Three different atoms in a one-dimensional trap

Atoms A, B and C of masses 4, 1 and 1 move on a continuous line, each in a harmonic trap with ħ = ω = 1. Pairs repel by gδ(x − x′), with g(AB) = 10, g(AC) = 2 and g(BC) = 0.5. E is the lowest level of even parity of the internal motion, without the centre of mass's ½.

Bounds are rounded outwards (lower ones down, upper ones up). Gaps come from the printed numbers.

In mass-scaled coordinates this is a plane oscillator, where a pair of reduced mass μ makes a δ line of strength γ = g√μ: 10√(4/5) = 8.9443 for AB, 2√(4/5) = 1.7889 for AC and 0.5√(1/2) = 0.35355 for BC. Each ordering fills a wedge of angle φ, with cos²φ = (4/5) × (4/5)/4² = 1/25 (78.463°) for BAC, cos²φ = (4/5) × (1/2)/1² = 2/5 (50.768°) for ABC and cos²φ = (4/5) × (1/2)/1² = 2/5 (50.768°) for ACB. Free levels are 1, 3, 3, 3, 5, 5, 5, 5, …, and hard cores on all three pairs give 1 + 180°/78.463° in BAC, so 1 ≤ E ≤ 3.295.

In the free state with (0, 0) quanta along and across AB, √π V = 8.9443 + 1.7889 + 0.35355 ≈ 11.087, so first order estimates 1 + 11.087/√π = 7.255, beyond even the hard-core value.

Weinstein weakens each line by letting it act on only n Hermite modes. With G their free resolvent, each negative eigenvalue of 1/γ + G(ε) is a level lifted above ε. Take ε = 2.24 and the mode exp(−x²/2), which leaves 1.74 for the motion across. On one line G = Γ(−0.62)/2Γ(−0.12) = 0.2085. Between lines √π G = Σⱼ C(2j, j) 4⁻ʲ cos²ʲφ/(2j + 1 − ε):
AB and AC: −1/1.24 + (1/50)/0.76 + (3/5000)/2.76 + 2.00×10⁻⁵/4.76 + 7.00×10⁻⁷/6.76 + …, so the whole series gives G = −0.4400
AB and BC: −1/1.24 + (1/5)/0.76 + (3/50)/2.76 + (1/50)/4.76 + (7/1000)/6.76 + …, so G = −0.2911
AC and BC: −1/1.24 + (1/5)/0.76 + (3/50)/2.76 + (1/50)/4.76 + (7/1000)/6.76 + …, so G = −0.2911.
On AB, AC and BC, 1/γ + G = [[0.1118 + 0.2085, −0.4400, −0.2911], [−0.4400, 0.5590 + 0.2085, −0.2911], [−0.2911, −0.2911, 2.8284 + 0.2085]], with eigenvalues −0.0025, 1.03 and 3.09. Of one free level under 2.24, none can stay, so E ≥ 2.24. At 2.29, [[0.366, −0.421, −0.263], [−0.421, 0.814, −0.263], [−0.263, −0.263, 3.083]] lifts zero of one, too few.

Rayleigh–Ritz with polynomials in each wedge's polar coordinates gives upper bounds. Gaps are relative to the shift from 1, about 1.56.
n | trial functions | lower | upper | gap | time
1 | 7 | 2.24 | 2.64 | 26% | 90 ms
2 | 19 | 2.526 | 2.561 | 2.2% | 0.10 s
4 | 61 | 2.5534 | 2.5591 | 0.37% | 0.12 s
8 | 127 | 2.5576 | 2.5591 | 0.096% | 0.19 s
16 | 271 | 2.55863 | 2.55904 | 0.026% | 0.39 s
32 | 433 | 2.55891 | 2.55904 | 0.0083% | 0.97 s
So 2.55891 ≤ E ≤ 2.55904. Eight modes give 1.691 without AB (whose trial ⟨V⟩ is 0.105), 1.987 without AC (whose trial ⟨V⟩ is 0.280) and 2.389 without BC (whose trial ⟨V⟩ is 0.133).

The same methods enclose the other low levels of this symmetry.
level | free | bounds (lower at n = 8) | all cores hard
second | 3 | [3.163832, 3.163837] | 1 + 180°/50.768° ≈ 4.546 in ABC
third | 3 | [4.175645, 4.175678] | 1 + 180°/50.768° ≈ 4.546 in ACB
fourth | 3 | [4.4511, 4.4553] | 3 + 180°/78.463° ≈ 5.294 in BAC
fifth | 5 | [5.146989, 5.147002] | 1 + 360°/78.463° ≈ 5.588 in BAC
sixth | 5 | [5.234060, 5.234072] | 3 + 180°/50.768° ≈ 6.546 in ABC

Scaling all couplings:
g(AB), g(AC), g(BC) | lower at n = 16 | upper
1, 0.2, 0.05 | 1.474586 | 1.474612
5, 1, 0.25 | 2.20293 | 2.20324
20, 4, 1 | 2.91036 | 2.91072
100, 20, 5 | 3.247526 | 3.247595